Bound states of a waveguide junction with three leads

· ↑ · · · ·
· A B → · ·
· · C · · ·
D E F · G ·
H I J K L M
N O P · · ↓

The lettered columns are 1, 1, 1, 2, 2 and 1 wide, and the rows, from the top, 2, 1, 1, 1 and 1 high. Each arrow continues its row or column to infinity. With hard walls, bound the eigenvalues λₙ of −∇² below the continuum.

Bounds are rounded outwards (lower ones down, upper ones up). Gaps and binding energies come from the printed numbers.

The leads are 1 and 2 wide, so the continuum's edge is π²/4 = 2.467401. Hersch's method gives each shared border its own number p, and adds p∫ψ² over that border to the energy on one side and −p∫ψ² on the other, which changes nothing in total. Each piece then separates into intervals with these Robin coefficients at their ends (∞ at walls), and λ₁ is at least the lowest piece's level. The table gives each interval's two coefficients and its ground state, with rounded constants and coordinates measured within the piece, and adds up the exact levels, each rounded down.

piece | x ends: ground state | y ends: ground state | level ≥
A | (∞, −0.92): sin(0.486x) | (∞, 2.8): sin(1.35y) | 0.236 + 1.813 = 2.049
B | (0.92, 0.66): cos(1.18x − 0.66) | (0.04, ∞): sin(0.810(2−y)) | 1.382 + 0.656 = 2.038
C | (∞, ∞): sin(πx) | (−2.77, −0.04): cosh(2.79(1−y) − 0.014) | 9.869 − 7.793 = 2.076
D | (∞, −0.66): sin(0.976x) | (−0.61, ∞): sin(1.04(1−y)) | 0.953 + 1.082 = 2.035
E | (0.66, 0.19): cos(0.867x − 0.65) | (−0.53, ∞): sin(1.13(1−y)) | 0.751 + 1.284 = 2.035
F | (−0.19, ∞): sin(1.44(1−x)) | (−0.75, 2.77): sinh(0.185(1−y) + 0.067) | 2.072 − 0.035 = 2.037
G | (∞, ∞): sin(πx/2) | (−1.14, ∞): sinh(0.657(1−y)) | 2.467 − 0.432 = 2.035
H | (∞, −0.67): sin(0.963x) | (0.62, 0.61): cos(1.06y − 0.53) | 0.927 + 1.113 = 2.040
I | (0.67, 0.43): cos(0.998x − 0.59) | (0.61, 0.53): cos(1.02y − 0.54) | 0.996 + 1.038 = 2.034
J | (−0.43, 2.79): sin(0.798(1−x) + 0.28) | (0.85, 0.75): cos(1.19y − 0.62) | 0.636 + 1.406 = 2.042
K | (−2.79, 1.5): cosh(2.79(2−x) + 0.60) | (∞, ∞): sin(πy) | −7.785 + 9.869 = 2.084
L | (−1.5, 2.04): sinh(1.50(2−x) + 0.94) | (∞, 1.14): sin(2.07y) | −2.247 + 4.299 = 2.052
M | (−2.04, ∞): sinh(1.96(1−x)) | (2.8, ∞): sin(2.43(1−y)) | −3.845 + 5.892 = 2.047
N | (∞, −0.65): sin(0.990x) | (∞, −0.62): sin(1.03y) | 0.979 + 1.057 = 2.036
O | (0.65, 0.4): cos(0.976x − 0.59) | (∞, −0.61): sin(1.04y) | 0.953 + 1.082 = 2.035
P | (−0.4, ∞): sin(1.26(1−x)) | (∞, −0.85): sin(0.661y) | 1.598 + 0.436 = 2.034

The leads at A and M, with p = −2.8, have π² − 2.8² ≥ 2.029 and the lead at B, with p = −0.66, has π²/4 − 0.66² ≥ 2.031. So λ₁ ≥ 2.029.

Cutting off a lead 1.5 widths down with a Robin wall of coefficient κ leaves a tail that costs at least its threshold minus κ². So λₙ is at least the smaller of that and the cut region's n-th level, which finite elements bound by Lehmann–Goerisch. The same functions, with tails that decay at the rate κ, give upper bounds. Binding is the edge minus the upper bound.

n | widest lead's κ | lower | upper | binding/edge | gap/binding
1 | 0.617 | 2.08660 | 2.08663 | 15.4% | 0.0079%

Neumann cuts at the arrows' tails (Robin ones in narrower leads) leave level 2 at or above 2.628, so exactly one level lies below the edge. The maps give the trial probabilities in percent (uncertified).

n = 1, with under 1% in the leads:
 · <1 <1  ·  ·  ·
 ·  · <1  ·  ·  ·
 4 12  5  · <1  ·
11 35 15 <1 <1 <1
 3 11  4  ·  ·  ·